Is the CCSD density matrix that of any state? Formylallene (C₄H₄O) with C4–O at 1.4 Å, (8e, 8o)

The model geometry is Cs, with these bond lengths in Å: C1–C2 1.29; C2–C3 1.31; C3–C4 1.47; C4–O 1.20; C1–H1, C1–H2 1.08; C3–H3 1.08; C4–H4 1.11. Angles: C1–C2–C3 180°, C2–C3–C4 121°, O–C4–C3 124°, H3–C3–C4 116°, H4–C4–C3 114°, H1–C1–C2 122°. Dihedrals: H1–C1–C3–C4 90°, C2–C3–C4–O 180°, H3–C3–C4–O 0°, H4–C4–C3–C2 0°. From there C4–O is set to 1.4 Å, the pieces moving rigidly. H is the Coulomb Hamiltonian of 8 electrons in the 8 natural orbitals of a ¹A′ CASSCF/6-31G solution, with 14 inner orbitals (13 a′, 1 a″) kept full. This finite model is defined by its integrals in double precision, and its lower bounds say nothing about the continuum.

Orbitals (Cs labels; main atomic weights):
1 (a′): σ(C4–O); O 2p 62%, C4 2p 27%
2 (a″): π(C2–C3, C3–C4); C3 2p 46%, C2 2p 30%
3 (a′): π(C1–C2); C1 2p 52%, C2 2p 47%
4 (a″): π(C4–O); O 2p 58%, C4 2p 22%
5 (a″): π*(C4–O); C4 2p 42%, O 2p 32%
6 (a′): π*(C1–C2); C2 2p 48%, C1 2p 48%
7 (a″): π*(C2–C3, C3–C4); C3 2p 43%, C2 2p 32%
8 (a′): σ*(C4–O); C4 2p 34%, O 2p 31%, C4 2s 20%

The determinant Φ with occupations |22220000⟩ lies at −228.4472 hartree. E is H's lowest singlet eigenvalue, in millihartree (mEh) from there, and −E will be called the correlation energy. Which positivity conditions do the CCSD moments break, and does that take the CCSD energy below E?

Energy bounds are rounded outwards (lower ones down, upper ones up), and the Hartree–Fock, MP2, CCSD and CCSD(T) energies towards E. The bounds' gaps, and the percentages that follow, come from the printed numbers.

⟨H⟩ is linear in the one- and two-electron density matrices (the moments), so its minimum under conditions that every state obeys is a lower bound, here certified in interval arithmetic. The minimizing moments are called the optimum. With annihilators a, occupations n = a†a and their total N, ⟨B†B⟩ ≥ 0 for any linear combination B of monomials aa (D), a†a† (Q) or a†a (G). For aaa (T1) or a†aa (T2), the three-electron terms cancel in ⟨B†B + BB†⟩ ≥ 0. The moments are spin-invariant, and obey the sum rules ⟨X(N − 8)⟩ = ⟨XS_z⟩ = 0 for X = 1 or a†a.

Full CI (900 ¹A′ functions) gives a state Ψ with the leading weights |22220000⟩ 0.846, |22202000⟩ 0.038, |22020200⟩ 0.034, |21211010⟩ 0.017, |12211001⟩ 0.012, |20220020⟩ 0.010. Ψ proves E ≤ −162.672 and is numerically exact, so a lower bound's gap to that is its own slack. MP2, CCSD (iterated from the CISD amplitudes) and CCSD(T) are floating-point values for the same H, on the restricted Hartree–Fock solution that Φ relaxes to. Its HOMO–LUMO gap is 0.51 hartree. In mEh from Φ, it lies at −1.888, MP2 at −120.717, CCSD at −160.317 and CCSD(T) at −161.714.

The CCSD moments are symmetrized matrix elements between its left (Λ) and right states. They obey the sum rules and give its energy, but since the two states differ, squares need not be positive. Like the optima, they are uncertified. In this selection, n with no arrow counts both spins, and S is an orbital's spin.
rounded mean of | Ψ | CCSD | DQG+T1+T2 | DQG
n₁ | 1.959 | 1.961 | 1.957 | 1.954
n₂ | 1.930 | 1.932 | 1.930 | 1.924
n₃ | 1.919 | 1.919 | 1.919 | 1.914
n₄ | 1.866 | 1.873 | 1.866 | 1.847
n₅ | 0.139 | 0.132 | 0.139 | 0.158
n₆ | 0.081 | 0.081 | 0.081 | 0.085
n₇ | 0.065 | 0.064 | 0.065 | 0.072
n₈ | 0.041 | 0.039 | 0.042 | 0.045
a†₅↑a†₅↓a₄↓a₄↑ | −0.195 | −0.192 | −0.195 | −0.217
a†₆↑a†₆↓a₃↓a₃↑ | −0.192 | −0.193 | −0.193 | −0.197
a†₇↑a†₇↓a₂↓a₂↑ | −0.109 | −0.111 | −0.110 | −0.142
S₅·S₇ | −0.018 | −0.018 | −0.017 | −0.013
S₂·S₄ | −0.016 | −0.016 | −0.016 | −0.009

An eigenvalue is the least value of a condition's mean square over B with coefficients of norm 1. For the CCSD moments:
condition | eigenvalue | its operator B
D | −0.00032 | 0.52 a₇↓a₇↑ + 0.51 a₇↓a₅↑ − 0.51 a₇↑a₅↓ − 0.30 a₈↓a₈↑ + 0.28 a₅↓a₅↑ + …
Q | −0.00030 | 0.57 a†₁↑a†₁↓ − 0.50 a†₄↑a†₄↓ − 0.44 a†₂↑a†₄↓ + 0.44 a†₂↓a†₄↑ − 0.12 a†₅↑a†₅↓ + …
G | −0.00043 | 0.39 a†₄↑a₇↑ − 0.39 a†₄↓a₇↓ − 0.33 a†₂↑a₇↑ + 0.33 a†₂↓a₇↓ + 0.32 a†₂↑a₅↑ + …
T1 | −0.00001 | 0.57 a₅↓a₅↑a₁↑ + 0.39 a₈↑a₅↓a₄↑ − 0.36 a₈↑a₅↑a₄↓ + 0.27 a₈↑a₅↓a₂↑ − 0.25 a₈↑a₅↑a₂↓ + …
T2 | −0.0015 | 0.36 n₅↑a₄↑ + 0.36 n₅↓a₄↑ + 0.28 n₇↑a₄↑ − 0.23 a†₄↓a₅↓a₅↑ + 0.22 n₇↓a₄↑ + …

CCSD violates D, for example on orbitals 2 [π(C2–C3, C3–C4)], 4 [π(C4–O)], 5 [π*(C4–O)] and 7 [π*(C2–C3, C3–C4)]. Take B₁ = a₄↑a₂↑ and B₂ = a₇↑a₅↑.
rounded mean of | Ψ | CCSD
B₁†B₁ = n₂↑n₄↑ | 0.90040 | 0.90276
B₂†B₂ = n₅↑n₇↑ | 0.00241 | 0.00036
B₁†B₂ = a†₂↑a†₄↑a₇↑a₅↑ | −0.01880 | −0.01905
In the last column the cross term's size exceeds the Cauchy–Schwarz limit √(0.90276×0.00036) = 0.01803. For B = B₁ + 40B₂, ⟨B†B⟩ = 0.90276 + 1600×0.00036 − 80×0.01905 = −0.04524, against 3.25240 in Ψ.

CCSD violates G, for example on orbitals 2 [π(C2–C3, C3–C4)], 4 [π(C4–O)], 6 [π*(C1–C2)] and 8 [σ*(C4–O)]. Take B₁ = a†₂↑a₈↓, B₂ = a†₄↑a₆↓ and B₃ = a†₂↑a₆↓.
rounded mean of | Ψ | CCSD
B₁†B₁ = (1−n₂↑)n₈↓ = n₈↓ − n₂↑n₈↓ | 0.001814 | 0.001025
B₂†B₂ = (1−n₄↑)n₆↓ = n₆↓ − n₄↑n₆↓ | 0.003122 | 0.000352
B₃†B₃ = (1−n₂↑)n₆↓ = n₆↓ − n₂↑n₆↓ | 0.001744 | 0.000339
B₁†B₂ = a†₈↓a₂↑a†₄↑a₆↓ = −a†₄↑a†₈↓a₆↓a₂↑ | −0.000446 | −0.000398
B₁†B₃ = (1 − n₂↑)a†₈↓a₆↓ | 0.000022 | 0.000015
B₂†B₃ = −n₆↓a†₂↑a₄↑ | −0.000290 | −0.000278
For B = B₁ + 3B₂ + 2B₃, the last column gives ⟨B†B⟩ = 0.001025 + 9×0.000352 + 4×0.000339 − 6×0.000398 + 4×0.000015 − 12×0.000278 = −0.000115, against 0.030820 in Ψ.

The lower bounds L are:
conditions | L | gap over −E | seconds
DQ | −2007.792 | 1134% | 0.1
DQG | −173.195 | 6.5% | 0.2
DQG+T1 | −166.252 | 2.2% | 0.4
DQG+T1+T2 | −163.335 | 0.41% | 3.9
Each comes with an identity ⟨H⟩ − L = a sum of squares, which holds for any moments that obey the sum rules. Split by condition, the certificates found give, in mEh:
certificate | moments | D | Q | G | T1 | T2 | rounding | ⟨H⟩ − L
DQ | Ψ | 876.226 | 968.893 | – | – | – | 0.001 | 1845.120
DQ | CCSD | 874.214 | 973.261 | – | – | – | 0.000 | 1847.475
DQG | Ψ | 1.280 | 0.997 | 8.244 | – | – | 0.002 | 10.523
DQG | CCSD | 1.294 | 1.045 | 10.538 | – | – | 0.001 | 12.878
DQG+T1 | Ψ | 0.333 | 0.230 | 2.041 | 0.974 | – | 0.002 | 3.580
DQG+T1 | CCSD | 0.031 | 0.101 | 4.798 | 1.004 | – | 0.001 | 5.935
DQG+T1+T2 | Ψ | 0.003 | 0.001 | 0.358 | 0.014 | 0.285 | 0.002 | 0.663
DQG+T1+T2 | CCSD | 0.036 | 0.000 | 1.237 | 0.033 | 1.712 | 0.000 | 3.018

CCSD is at least 2.355 mEh above E (about 1.4% of −E), although no state has its moments. CCSD(T) is at least 0.958 mEh above E (about 0.59% of −E). MP2 is at least 41.955 mEh above E (about 26% of −E).